Testing ten moments of five fermion modes

The c are fermion operators, and n = c†c. Does any state have these means?
  (a) ⟨n₁n₂⟩ = 0.18, ⟨n₁n₃⟩ = 0.3, ⟨n₂n₅⟩ = 0.32, ⟨n₄n₅⟩ = 0.02, ⟨n₁c†₂c₃⟩ = −0.1, ⟨n₂c†₁c₅⟩ = −0.04, ⟨n₅c†₂c₄⟩ = 0.08, ⟨c†₁c†₂c₅c₄⟩ = 0.06, ⟨c†₁c†₃c₅c₂⟩ = 0, ⟨c†₁c†₃c₅c₄⟩ = 0
  (b) ⟨n₁n₂⟩ = 0.1, ⟨n₁n₃⟩ = 0.02, ⟨n₂n₅⟩ = 0.32, ⟨n₄n₅⟩ = 0.02, ⟨n₁c†₂c₃⟩ = 0, ⟨n₂c†₁c₅⟩ = 0, ⟨n₅c†₂c₄⟩ = 0.08, ⟨c†₁c†₂c₅c₄⟩ = 0, ⟨c†₁c†₃c₅c₂⟩ = 0.02, ⟨c†₁c†₃c₅c₄⟩ = −0.02
  (c) ⟨n₁n₂⟩ = 0.34, ⟨n₁n₃⟩ = 0.42, ⟨n₂n₅⟩ = 0.38, ⟨n₄n₅⟩ = 0.06, ⟨n₁c†₂c₃⟩ = −0.1, ⟨n₂c†₁c₅⟩ = −0.16, ⟨n₅c†₂c₄⟩ = −0.12, ⟨c†₁c†₂c₅c₄⟩ = −0.04, ⟨c†₁c†₃c₅c₂⟩ = −0.08, ⟨c†₁c†₃c₅c₄⟩ = 0.04
  (d) ⟨n₁n₂⟩ = 0.52, ⟨n₁n₃⟩ = 0.2, ⟨n₂n₅⟩ = 0.18, ⟨n₄n₅⟩ = 0.08, ⟨n₁c†₂c₃⟩ = 0, ⟨n₂c†₁c₅⟩ = −0.24, ⟨n₅c†₂c₄⟩ = −0.12, ⟨c†₁c†₂c₅c₄⟩ = −0.16, ⟨c†₁c†₃c₅c₂⟩ = 0.1, ⟨c†₁c†₃c₅c₄⟩ = 0

(a) For A = x₁·c₂c₁ + x₂·c₃c₁ + x₃·c₅c₂ + x₄·c₅c₄ with real x, every state has ⟨A†A⟩ = xᵀMx ≥ 0 (the D condition). Here Mᵢⱼ is the real part of ⟨Oᵢ†Oⱼ⟩, for the operators O in A. The given means are real, so the adjoint of each operator has the same mean:
  M₁₁ = ⟨n₁n₂⟩; M₁₂ = ⟨n₁c†₂c₃⟩; M₁₃ = −⟨n₂c†₁c₅⟩; M₁₄ = ⟨c†₁c†₂c₅c₄⟩
  M₂₂ = ⟨n₁n₃⟩; M₂₃ = ⟨c†₁c†₃c₅c₂⟩; M₂₄ = ⟨c†₁c†₃c₅c₄⟩
  M₃₃ = ⟨n₂n₅⟩; M₃₄ = ⟨n₅c†₂c₄⟩
  M₄₄ = ⟨n₄n₅⟩
With the given numbers, M = [[0.18, −0.1, 0.04, 0.06], [−0.1, 0.3, 0, 0], [0.04, 0, 0.32, 0.08], [0.06, 0, 0.08, 0.02]]. No principal 2 × 2 minor is negative. Completing squares,
  50xᵀMx = (5/3)(−x₁ + 3x₂)² + (3x₁ + 4x₃ + x₄)² − (5/3)(x₁ + 6x₃)² + 60x₃².

The squared forms are independent, so a negative coefficient makes xᵀMx negative for some x, and no state has these means. For example, A = c₂c₁ + c₅c₂ − 3c₅c₄ demands ⟨n₁n₂⟩ + ⟨n₂n₅⟩ + 9⟨n₄n₅⟩ − 2⟨n₂c†₁c₅⟩ − 6⟨n₅c†₂c₄⟩ − 6⟨c†₁c†₂c₅c₄⟩ ≥ 0, but 0.18 + 0.32 + 9·0.02 − 2·(−0.04) − 6·0.08 − 6·0.06 = −0.08.

(b) With the given numbers, M = [[0.1, 0, 0, 0], [0, 0.02, 0.02, −0.02], [0, 0.02, 0.32, 0.08], [0, −0.02, 0.08, 0.02]]. Completing squares,
  50xᵀMx = 5x₁² + (x₂ + x₃ − x₄)² + (5/3)(3x₃ + x₄)² − (5/3)x₄².

No state has these means: A = c₃c₁ − c₅c₂ + 2c₅c₄ demands ⟨n₁n₃⟩ + ⟨n₂n₅⟩ + 4⟨n₄n₅⟩ − 4⟨n₅c†₂c₄⟩ − 2⟨c†₁c†₃c₅c₂⟩ + 4⟨c†₁c†₃c₅c₄⟩ ≥ 0, but 0.02 + 0.32 + 4·0.02 − 4·0.08 − 2·0.02 + 4·(−0.02) = −0.02.

(c) With the given numbers, M = [[0.34, −0.1, 0.16, −0.04], [−0.1, 0.42, −0.08, 0.04], [0.16, −0.08, 0.38, −0.12], [−0.04, 0.04, −0.12, 0.06]]. Completing squares,
  50xᵀMx = (1/3)(−2x₁ + 2x₂ − 6x₃ + 3x₄)² + (1/7)(4x₁ + 7x₃)² + (1/177)(−11x₁ + 59x₂)² + (5244/413)x₁².

No square has a negative coefficient, which proves nothing by itself. But the means are those of −2|11100⟩ − 2|11010⟩ + 3|11001⟩ + 4|10110⟩ + |10101⟩ − |10011⟩ + 2|01110⟩ + 3|01101⟩ + |01011⟩ + |00111⟩ (created in the order of the modes), of squared norm 50.

(d) With the given numbers, M = [[0.52, 0, 0.24, −0.16], [0, 0.2, 0.1, 0], [0.24, 0.1, 0.18, −0.12], [−0.16, 0, −0.12, 0.08]]. Completing squares,
  50xᵀMx = (5/2)(2x₂ + x₃)² + (−4x₁ − 3x₃ + 2x₄)² + 10x₁² − (5/2)x₃².

No state has these means: A = c₃c₁ − 2c₅c₂ − 2c₅c₄ demands ⟨n₁n₃⟩ + 4⟨n₂n₅⟩ + 4⟨n₄n₅⟩ + 8⟨n₅c†₂c₄⟩ − 4⟨c†₁c†₃c₅c₂⟩ − 4⟨c†₁c†₃c₅c₄⟩ ≥ 0, but 0.2 + 4·0.18 + 4·0.08 + 8·(−0.12) − 4·0.1 = −0.12.